Cutting a 16-site piece of the square lattice into fragments: lower bounds in the attractive Hubbard model

The sites, with one orbital each, lie on a square grid:

     1   2
     3   4   5   6   7
         8       9  10
11  12  13  14  15  16

The 19 nearest-neighbour bonds are 1–2, 3–4–5–6–7, 9–10, 11–12–13–14–15–16, 1–3, 2–4, 4–8, 6–9, 7–10, 8–13, 9–15 and 10–16. The Hamiltonian is H = −t Σ hᵢⱼ + U Σ nᵢ↑nᵢ↓, where hᵢⱼ = Σσ (c†ᵢσ cⱼσ + h.c.) hops along a bond. Here t = 1 and U = −6, so energies are in units of t.

We bound E₀, the lowest energy of this finite lattice model with 10 electrons, using interacting pieces of at most six sites.

Bounds are rounded outwards (lower ones down, upper ones up, after a tiny safety margin that can shift even round values). Gaps and percentages come from the printed numbers.

From above, the best determinant found gives −35.081 and a matrix-product state of bond dimension 200 gives E₀ ≤ −36.343, with a hopping energy of −11.5. For a lower bound, put xᵢ = nᵢ − 1 and qᵢ = xᵢ²/2. Since Σxᵢ = −6, the on-site terms equal −6Σqᵢ + 18, and any multiple μ(Σxᵢ + 6) can be subtracted. If H is cut into pieces, E₀ is at least the sum of their lowest eigenvalues, each taken over all electron numbers N and spins S (Anderson's bound).

Start with the bonds. Each term is shared equally among those of the 19 pieces that contain it. Here μ = −1.2, which leaves a constant of 25.2. Like pieces share a row.

piece | how many | N, S | energy ≥
−h₁₂ − 3(q₁ + q₂) + 0.6(x₁ + x₂) | 2 | 0, 0 | −4.201
−h₂₄ − 3q₂ − 1.5q₄ + 0.6x₂ + 0.3x₄ | 4 | 2, 0 | −3.475
−h₅₆ − 3q₅ − 2q₆ + 0.6x₅ + 0.4x₆ | 9 | 2, 0 | −3.636
−h₆₉ − 2(q₆ + q₉) + 0.4(x₆ + x₉) | 3 | 2, 0 | −3.237
−h₁₁,₁₂ − 6q₁₁ − 3q₁₂ + 1.2x₁₁ + 0.6x₁₂ | 1 | 0, 0 | −6.301

So E₀ ≥ 25.2 − 2×4.201 − 4×3.475 − 9×3.636 − 3×3.237 − 6.301 = −45.838. The pieces' ground states disagree: ⟨q₂⟩ is 0.381 in {2, 4} but 0.500 in {1, 2} (the symmetry-averaged trial state has 0.454). Moving a little of a term to the piece where it contributes the higher energy raises the sum.

The next table tunes the shares, then adds a free-electron piece that spans the whole graph (its minimum is −Σ|one-electron levels|), and then lets overlapping pieces trade terms Sᵢ·Sⱼ, xᵢxⱼ and longer hops that cancel in the sum. Each entry has its own tuned μ. A piece that lies inside a larger one is dropped. A linking piece is a bond that those rings miss, with its neighbours if that makes at most six.

pieces | how many | sites in each | equal | tuned | free piece | trades | gap/hopping energy | seconds
bonds | 19 | 2 | −45.533 | −44.384 | −42.954 | −42.954 | 57% | 1.6
stars (a site and its neighbours) | 15 | 3–5 | −41.950 | −38.744 | −38.744 | −38.435 | 18% | 3.9
connected triples | 30 | 3 | −43.464 | −40.543 | −40.384 | −39.511 | 28% | 7.2
squares with linking pieces | 10 | 4–6 | −40.069 | −37.650 | −37.650 | −37.508 | 10% | 17
connected sets of four | 44 | 4 | −41.251 | −38.296 | −38.296 | −37.968 | 14% | 38
fused squares (joined in pairs where they share a bond) with linking pieces | 9 | 4–6 | −39.495 | −37.158 | −37.158 | −37.027 | 5.9% | 22
bonds with all their neighbours | 11 | 5–6 | −39.314 | −37.005 | −37.005 | −36.837 | 4.3% | 47

For the bonds with all their neighbours, the three steps remove 78%, 0% and 6% of the equal shares' gap.

Here is a whole certificate on the fused squares with linking pieces, with the shares from the column “tuned” rounded. Here μ = −0.31, which leaves a constant of 19.86. A piece's slack is its mean in the trial state less its bound.

piece | copies | N, S | energy ≥ | slack
−(h₁₂ + h₁₃) − 0.47(h₂₄ + h₃₄) − 6q₁ − 5.19(q₂ + q₃) + 0.2q₄ + 0.31x₁ + 0.27(x₂ + x₃) − 0.03x₄ | 1 | 4, 0 | −9.559 | 0.056
−0.08(h₂₄ + h₃₄ + h₄₈) − 0.16h₄₅ − 0.07h₅₆ − 0.13(q₂ + q₃) − 0.97q₄ − 0.86q₅ + 0.01q₆ − 0.11q₈ + 0.01(x₂ + x₃) + 0.04(x₄ + x₅) + 0.02x₆ | 1 | 2, 0 | −1.313 | 0.038
−0.45(h₂₄ + h₃₄ + h₄₅) − 0.89h₄₈ − 0.41h₈,₁₃ − 0.68(q₂ + q₃) − 5.29q₄ − 0.52q₅ − 5.02q₈ + 0.06q₁₃ + 0.03(x₂ + x₃) + 0.21x₄ + 0.01x₅ + 0.26x₈ + 0.09x₁₃ | 1 | 4, 0 | −7.274 | 0.193
−0.39h₄₅ − 0.93h₅₆ − 0.5h₆₇ − 0.42h₆₉ + 0.06q₄ − 4.62q₅ − 5.87q₆ − 0.89q₇ − 0.25q₉ + 0.08x₄ + 0.26x₅ + 0.23x₆ + 0.05x₇ + 0.04x₉ | 1 | 2, 0 | −6.869 | 0.168
−0.03(h₄₈ + h₁₂,₁₃ + h₁₃,₁₄) − 0.06h₈,₁₃ − 0.32q₈ − 0.08q₁₂ − 0.38q₁₃ − 0.03q₁₄ + 0.01(x₄ + x₁₃) + 0.02x₈ | 1 | 4, 0 | −0.477 | 0.012
−0.5h₆₇ − 0.58h₆₉ − (h₇,₁₀ + h₉,₁₀ + h₁₀,₁₆) − 0.6h₉,₁₅ − 0.52h₁₅,₁₆ − 0.14q₆ − 5.11q₇ − 5.51q₉ − 6q₁₀ − 0.36q₁₅ − 5.14q₁₆ + 0.06(x₆ + x₁₅) + 0.26(x₇ + x₁₆) + 0.22x₉ + 0.31x₁₀ | 1 | 6, 0 | −13.525 | 0.131
−0.46h₈,₁₃ − h₁₁,₁₂ − 0.9h₁₂,₁₃ − 0.41h₁₃,₁₄ − 0.48q₈ − 6q₁₁ − 5.75q₁₂ − 4.98q₁₃ + 0.1q₁₄ + 0.02x₈ + 0.31(x₁₁ + x₁₂) + 0.11x₁₃ + 0.01x₁₄ | 1 | 2, 0 | −9.914 | 0.063
−0.07(h₈,₁₃ + h₁₂,₁₃) − 0.13h₁₃,₁₄ − 0.06h₁₄,₁₅ − 0.07q₈ − 0.17q₁₂ − 0.77q₁₃ − 0.73q₁₄ + 0.01q₁₅ + 0.01(x₈ + x₁₅) + 0.02x₁₃ + 0.03x₁₄ | 1 | 4, 0 | −1.021 | 0.019
−0.4h₉,₁₅ − 0.43h₁₃,₁₄ − 0.94h₁₄,₁₅ − 0.48h₁₅,₁₆ − 0.24q₉ + 0.07q₁₃ − 5.34q₁₄ − 5.65q₁₅ − 0.86q₁₆ + 0.05(x₉ + x₁₆) + 0.08x₁₃ + 0.27x₁₄ + 0.24x₁₅ | 1 | 3, 1/2 | −7.086 | 0.154

So E₀ ≥ 19.86 − 9.559 − 1.313 − 7.274 − 6.869 − 0.477 − 13.525 − 9.914 − 1.021 − 7.086 = −37.178. The slacks add up to 0.834, which is this certificate's gap up to rounding, and 23% of that lies in the piece on {2, 3, 4, 5, 8, 13}. The best entry in the table of all the cuts gives −36.837 ≤ E₀ ≤ −36.343.